Bose–Hubbard model on the kagome lattice at filling 1

Each site of the infinite kagome lattice (corner-sharing triangles) holds any number of bosons, n = b†b. A site has 4 neighbours.
H = −Σ_⟨ij⟩ K_ij + Σ u_i, with K_ij = b_i†b_j + h.c. and u = 8n(n − 1).
Bound e, the lowest energy per site at mean density ⟨n⟩ = 1.

Bounds and percentage ranges are rounded outwards (lower ends down, upper ends up). Gaps and other percentages come from the printed numbers.

Anderson's bound writes H as a sum of overlapping cluster Hamiltonians h, each at least its lowest level. A chemical potential handles the density: replacing u by v = u − n shifts e by −1. Each h conserves N = Σ n, so small N can be diagonalized (levels at or near the minimum are rounded down, to certified floors). For the tail of large N, h is bounded by a sum of one-site floors, since ±K_ij ≤ n_i + n_j.
A bond has h = −K₁₂ + ¼(v₁ + v₂). On |1, 1⟩, |2, 0⟩ (symmetrized) it is [−1/2, −2; −2, 7/2]. For N = 0…2 the lowest levels are 0, −1.25, −1.3285. For whole n the floor is 2n² − 3.25n ≥ 3n − 4.5 on each end, so h ≥ 3N − 9, which is at least 0 from N = 3 on. So e ≥ 1 + 2 × (−1.3285) ≥ −1.657.

For the star of bonds around a site, let h be 0.68u − 4.07n at the centre, plus the mean of 0.32u − 0.56n − 2K over its 4 neighbours. For N = 0…9 the lowest levels are 0, −4.31, −4.883, −5.279, −5.499, −5.5051, −4.99, −4.189, −3.137, −1.81. For whole n the floor is 5.44n² − 11.51n ≥ 2n − 8.07 on the centre and 0.64n² − 1.28n ≥ 2n − 4.08 on each of 4 tips, so h ≥ 2N − 24.39, which is at least −4.39 from N = 10 on. The stars add up to H with u replaced by u − 4.63n, so e ≥ 4.63 − 5.5051 ≥ −0.876.

Trial states bound e from above. The best Gutzwiller product of one-site states that was found has probabilities P(0), P(1), … ≈ 0.090, 0.821, 0.088, 0.001, <0.001, … with |⟨b⟩| = 0.67. From its unrounded amplitudes, on-site energy 1.466 and hopping −1.797 give e ≤ −0.331. Products of clusters of 2 sites, holding 1/4 of the bonds, give −0.378. Those of 3 sites, holding 1/2 of the bonds, give −0.444. A pair gas starts from n = 1 everywhere, with energy 0. Exciting a bond to (|2, 0⟩ + |0, 2⟩)/√2 costs Δ = 16, with matrix element τ = 2. Let ψ be the square root of a distribution that excites disjoint bonds with weight y² each, y = 0.11. As ψ ≥ 0 and no off-diagonal element of H is positive, other hops can be dropped, and a bond that is excited with probability w adds at most w(Δ − 2τ/y). The monomer–dimer recursion gives w ≥ 0.01116. With 2 bonds per site that adds at most −0.454, so e ≤ −0.454.

In the table, a cluster's bonds first have equal weights within a class, each with its share of its ends. Then each u, n and bond gets its own weight. The chemical potential is optimized for every entry. Sectors up to the listed N are certified one by one, on symmetric states, which hold the lowest level by Perron–Frobenius. A double star is a bond and every bond that touches it. A star's rim is the bonds among its tips. 'With all neighbours' adds every adjacent site, and all bonds among them. Gaps from the reweighted bounds to −0.454 are relative to T = 0.812, the size of the retained hopping energy in the pair gas.
clusters | sites | N ≤ | states in the largest sector | e ≥ (equal) | e ≥ (reweighted) | gap | seconds
bonds | 2 | 24 | 13 | −1.657 | −1.657 | 148% | 0.05
triangles | 3 | 6 | 7 | −1.215 | −1.215 | 94% | 0.02
stars | 5 | 9 | 71 | −0.931 | −0.875 | 52% | 0.08
stars with their rims | 5 | 9 | 127 | −0.980 | −0.875 | 52% | 0.1
double stars | 7 | 13 | 4750 | −0.856 | −0.790 | 41% | 1
bonds with all neighbours | 7 | 13 | 4750 | −0.910 | −0.790 | 41% | 1
triangles with all neighbours | 9 | 19 | 74856 | −0.881 | −0.738 | 35% | 59

Once averaged over the lattice's symmetries, a state has the same ⟨n⟩, ⟨u⟩ and ⟨K⟩ throughout each class, and reweighting exploits that. The optimum of the equally weighted triangles with all neighbours has these uncertified averages:
part | averages | its best share of the class's u or K
α: 3 sites of degree 4 | ⟨n⟩ = 1.00, ⟨u⟩ = 1.064 | 0.85
β: 6 sites of degree 2 | ⟨n⟩ = 1.00, ⟨u⟩ = 0.976 | 0.15
3 bonds α–α | ⟨K⟩ = 0.76 | 0.49
6 bonds α–β | ⟨K⟩ = 0.95 | 0.51
3 bonds β–β | ⟨K⟩ = 1.13 | <0.01
After reweighting, ⟨u⟩ = 1.104 on sites and ⟨K⟩ = 0.92 to 0.99 on bonds. Leaving the weights of n, of u or of the bonds unoptimized gives −0.810, −0.854 or −0.880. With all weights free, also making equivalent sites agree on every P(n) up to n = 4 adds nothing visible. At the reweighted optimum (−0.738) the 9-site cluster has N = 9. Thus −0.738 ≤ e ≤ −0.454, and the Gutzwiller bound is too high by 15% to 51% of T.

With the hopping scaled by s, using reweighted double stars:
s | e ≥ | Gutzwiller e ≤ | its largest |⟨b⟩|
1/4 | −0.035 | 0.000 | 0
1/2 | −0.155 | 0.000 | 0
3/4 | −0.394 | −0.017 | 0.37
5/4 | −1.345 | −0.865 | 0.78
3/2 | −2.017 | −1.519 | 0.83
2 | −3.567 | −3.023 | 0.89
As e is concave in s, the true hopping energy at s = 1 is at least (−3.567 + 0.454)/1 = −3.113 and at most (−0.454 + 0.155)/0.5 = −0.598.